An entropy bound for a polygonal well

(a) A particle in the plane has H = −∇² + N (ħ²/2m = 1), where N = max[−x − 3y, 2x − y, x + 2y, 3y, −x]. Enclose its lowest energy E₀.
(b) As in (a), with N = max[−x − 3y, 4x − y, 3y, −x].
(c) As in (a), with N = max[−x − 3y, 6x − y, 3y, −x].

Bounds are rounded outwards (lower ones down, upper ones up). Percentage gaps come from the rounded numbers as printed.

(a) Cut the polygon N ≤ 1 into triangles from the origin. The polygon's sides are
  −x − 3y = 1 from (−1, 0) to (2/7, −3/7): area 3/14, |∇N|² = 10
  2x − y = 1 from (2/7, −3/7) to (3/5, 1/5): area 11/70, |∇N|² = 5
  x + 2y = 1 from (3/5, 1/5) to (1/3, 1/3): area 1/15, |∇N|² = 5
  3y = 1 from (1/3, 1/3) to (−1, 1/3): area 2/9, |∇N|² = 9
  −x = 1 from (−1, 1/3) to (−1, 0): area 1/6, |∇N|² = 1
So its area is A = 3/14 + 11/70 + 1/15 + 2/9 + 1/6 = 521/630, and |∇N|² has the mean μ = (15/7 + 11/14 + 1/3 + 2 + 1/6)/(521/630) = 3420/521.

The logarithmic Sobolev inequality and Gibbs's principle give βE₀ ≥ 2 + ln(πβ/Z) for every β > 0, where Z = ∫exp(−βN) = 2A/β². The best β makes the right side 3. The logarithmic Sobolev bound is E₀ ≥ 3(π/(2eA))^(1/3) = 3(315π/(521e))^(1/3) > 2.66.

The state exp(−aN²/2) has the energy μa + √(π/(4a)). The best width of the trial state gives E₀ ≤ 3(πμ/16)^(1/3) = 3(855π/2084)^(1/3) < 3.27.

So 2.66 ≤ E₀ ≤ 3.27, a gap of 19% of the upper bound. A grid gives about 2.90 (uncertified).

(b) The polygon's sides are
  −x − 3y = 1 from (−1, 0) to (2/13, −5/13): area 5/26, |∇N|² = 10
  4x − y = 1 from (2/13, −5/13) to (1/3, 1/3): area 7/78, |∇N|² = 17
  3y = 1 from (1/3, 1/3) to (−1, 1/3): area 2/9, |∇N|² = 9
  −x = 1 from (−1, 1/3) to (−1, 0): area 1/6, |∇N|² = 1
So its area is A = 5/26 + 7/78 + 2/9 + 1/6 = 157/234, and |∇N|² has the mean μ = (25/13 + 119/78 + 2 + 1/6)/(157/234) = 1314/157.

The logarithmic Sobolev bound is E₀ ≥ 3(π/(2eA))^(1/3) = 3(117π/(157e))^(1/3) > 2.85.

The best width of the trial state gives E₀ ≤ 3(πμ/16)^(1/3) = 3(657π/1256)^(1/3) < 3.55.

So 2.85 ≤ E₀ ≤ 3.55, a gap of 20% of the upper bound. A grid gives about 3.10 (uncertified).

(c) The polygon's sides are
  −x − 3y = 1 from (−1, 0) to (2/19, −7/19): area 7/38, |∇N|² = 10
  6x − y = 1 from (2/19, −7/19) to (2/9, 1/3): area 10/171, |∇N|² = 37
  3y = 1 from (2/9, 1/3) to (−1, 1/3): area 11/54, |∇N|² = 9
  −x = 1 from (−1, 1/3) to (−1, 0): area 1/6, |∇N|² = 1
So its area is A = 7/38 + 10/171 + 11/54 + 1/6 = 629/1026, and |∇N|² has the mean μ = (35/19 + 370/171 + 11/6 + 1/6)/(629/1026) = 6162/629.

The logarithmic Sobolev bound is E₀ ≥ 3(π/(2eA))^(1/3) = 3(513π/(629e))^(1/3) > 2.94.

The best width of the trial state gives E₀ ≤ 3(πμ/16)^(1/3) = 3(3081π/5032)^(1/3) < 3.74.

So 2.94 ≤ E₀ ≤ 3.74, a gap of 21% of the upper bound. A grid gives about 3.21 (uncertified).